The kinetic energy of nitrosyl fluoride from density matrices under an energy cap

Nitrosyl fluoride, FNO, lies in the yz plane, with z pointing from N to O and F on the +y side. It has F–N = 1.48 Å, N–O = 1.14 Å and ∠FNO = 111°. Ĥ is the Coulomb Hamiltonian of 10 electrons (14 more are frozen) in 8 orbitals: 8a′² 1a″² 9a′² 2a″² 10a′² of Hartree–Fock (RHF) in cc-pVDZ, and the 3 virtual combinations closest to the STO-3G space. Its rounded integrals define a finite-basis problem, not the continuum one. Energies are in mEh, with totals counted from E(RHF) = −228.634 Eh. The Fock levels are 8a′ −779, 1a″ −738, 9a′ −624 (85% on F), 2a″ −615 (74% on F), 10a′ −508 (39% on O), 3a″ 107 (58% on N), 11a′ 267 (59% on N) and 12a′ 797 (54% on N). Percentages are uncertified weights of orbitals on atoms and, below, of vectors in excitations i → a of the RHF determinant (only the largest are listed).

ψ is the lowest of 606 ¹A′ states (in Cs), and A is the kinetic energy, ½Σp² over the 10 active electrons (in Eh). Operators are projected on these states. Enclose ⟨A⟩ in ψ by semidefinite programs over the 583 elements of the one- and two-electron density matrices, given the electron number N, the spin S and an upper bound U on the energy. Bounds are rounded outwards. Widths are taken from the printed bounds; other table entries, intermediate steps and diagnostics use unrounded values.

The one-electron matrix of A has the rounded eigenvalues 1.81, 2.19, 2.8, 2.96, 3.24, 3.49, 4.29, 5.28. Filling the unrounded ones from either end with 5 pairs gives A₋ = 25.9 ≤ A ≤ A₊ = 38.6. Shell by shell, RHF gives 2×2.325 (8a′) + 2×2.105 (1a″) + 2×3.215 (9a′) + 2×3.004 (2a″) + 2×2.902 (10a′) ≈ 27.10. Every state has ⟨O†O⟩ ≥ 0 for O ~ aa (D), a†a† (Q) and a†a (G), and ⟨O†O + OO†⟩ ≥ 0 for aaa (T1) and a†aa (T2). For O ~ a†a that keep its spin and spatial symmetry, the eigenstate ψ also obeys 13 Brillouin equations ⟨[Ĥ, O]⟩ = 0 (B) and, being the lowest, stability, ⟨[O†, [Ĥ, O]]⟩ ≥ 0 (St). So ⟨A⟩ lies between the extremes of A over all density matrices that pass these tests and have ⟨Ĥ⟩ ≤ U; no gap is needed. With U = −91.21, from full CI, verified dual solutions give these intervals, whose widths are in units of 0.179, the distance from RHF's 27.103 to the uncertified true 27.282:
conditions | largest block | seconds | energy ≥ | ⟨A⟩ | width
D and occupations ≤ 2 | 21 | 0.35 | −7765 | [25.9, 38.6] | 71
DQ | 21 | 0.55 | −423 | [26.4, 31.4] | 28
DQG | 34 | 1.7 | −98.7 | [27.06, 27.57] | 2.8
DQG + B | 34 | 1.6 | −98.7 | [27.19, 27.46] | 1.5
DQG + T1 + T2 | 260 | 74 | −91.61 | [27.22, 27.35] | 0.73
DQG + T1 + T2 + B | 260 | 70 | −91.61 | [27.256, 27.313] | 0.32

B removes 47% of the DQG width. It cannot raise the energy bound, since the relaxed set is closed under orbital rotations. T1 and T2 take the distance from that bound to U from 7.49 to 0.4, for which a square-root law predicts a width of 0.51×√(0.4/7.49) ≈ 0.12; it is 0.13. Keeping occupations between 0 and 2, DQG + B gives [27.18, 27.51] without D, [27.14, 27.73] without Q and [26.9, 31.3] without G.

On states of this N and S, with the squares O†O sorted by O's spin, the DQG certificates read, with rounded multipliers, A − 27.06 ⪰ 0.0150(U − Ĥ) + squares, whose mean in ψ includes 69% from singlet G, 13% from triplet G and 8.9% from singlet Q; and 27.57 − A ⪰ 0.0186(U − Ĥ) + squares, whose mean in ψ includes 63% from singlet G, 15% from singlet Q and 11% from triplet G. DQG's extreme one-electron density matrices (uncertified) differ most in:
element | of A | at the minimum | in ψ | at the maximum
10a′–11a′ | 0.51 | −0.034 | 0.055 | 0.147
1a″–3a″ | 0.51 | −0.121 | −0.056 | −0.004
10a′–12a′ | 0.2 | 0.0003 | 0.027 | 0.062
11a′ | 4.19 | 0.044 | 0.051 | 0.090
The minimum has |⟨[Ĥ, O]⟩| = 120 for the rotation of 10a′ into 11a′, and a violated doublet T2 condition, led by a†(1a″) a(10a′) a(11a′). The maximum has |⟨[Ĥ, O]⟩| = 120 for the rotation of 10a′ into 11a′, and a violated doublet T2 condition, led by a†(1a″) a(10a′) a(11a′).

Looser caps give these intervals, beside the extremes over genuine states under the same cap:
cap U | all ¹A′ states (uncertified) | DQG | DQG + B | DQG + B + St
none | – | [25.9, 38.6] | [27.0, 37.6] | [27.0, 35.7]
0 (RHF) | [26.6, 28.3] | [26.5, 28.4] | [27.05, 28.04] | [27.06, 28.04]
−85.9 (CISD) | [27.08, 27.50] | [26.99, 27.66] | [27.16, 27.51] | [27.16, 27.51]
−91.21 (full CI) | [27.2772, 27.2859] | [27.06, 27.57] | [27.19, 27.46] | [27.19, 27.46]

Under the RHF and CISD caps, DQG + B gives a narrower interval than perfect knowledge of which density matrices belong to states would. With no cap, B and St leave 69% of DQG's interval, and B alone 83%. The RHF value, 27.1028, is first excluded by DQG + B, and DQG + T1 + T2 + B proves that correlation in this space raises ⟨A⟩ by 0.153 to 0.211 Eh.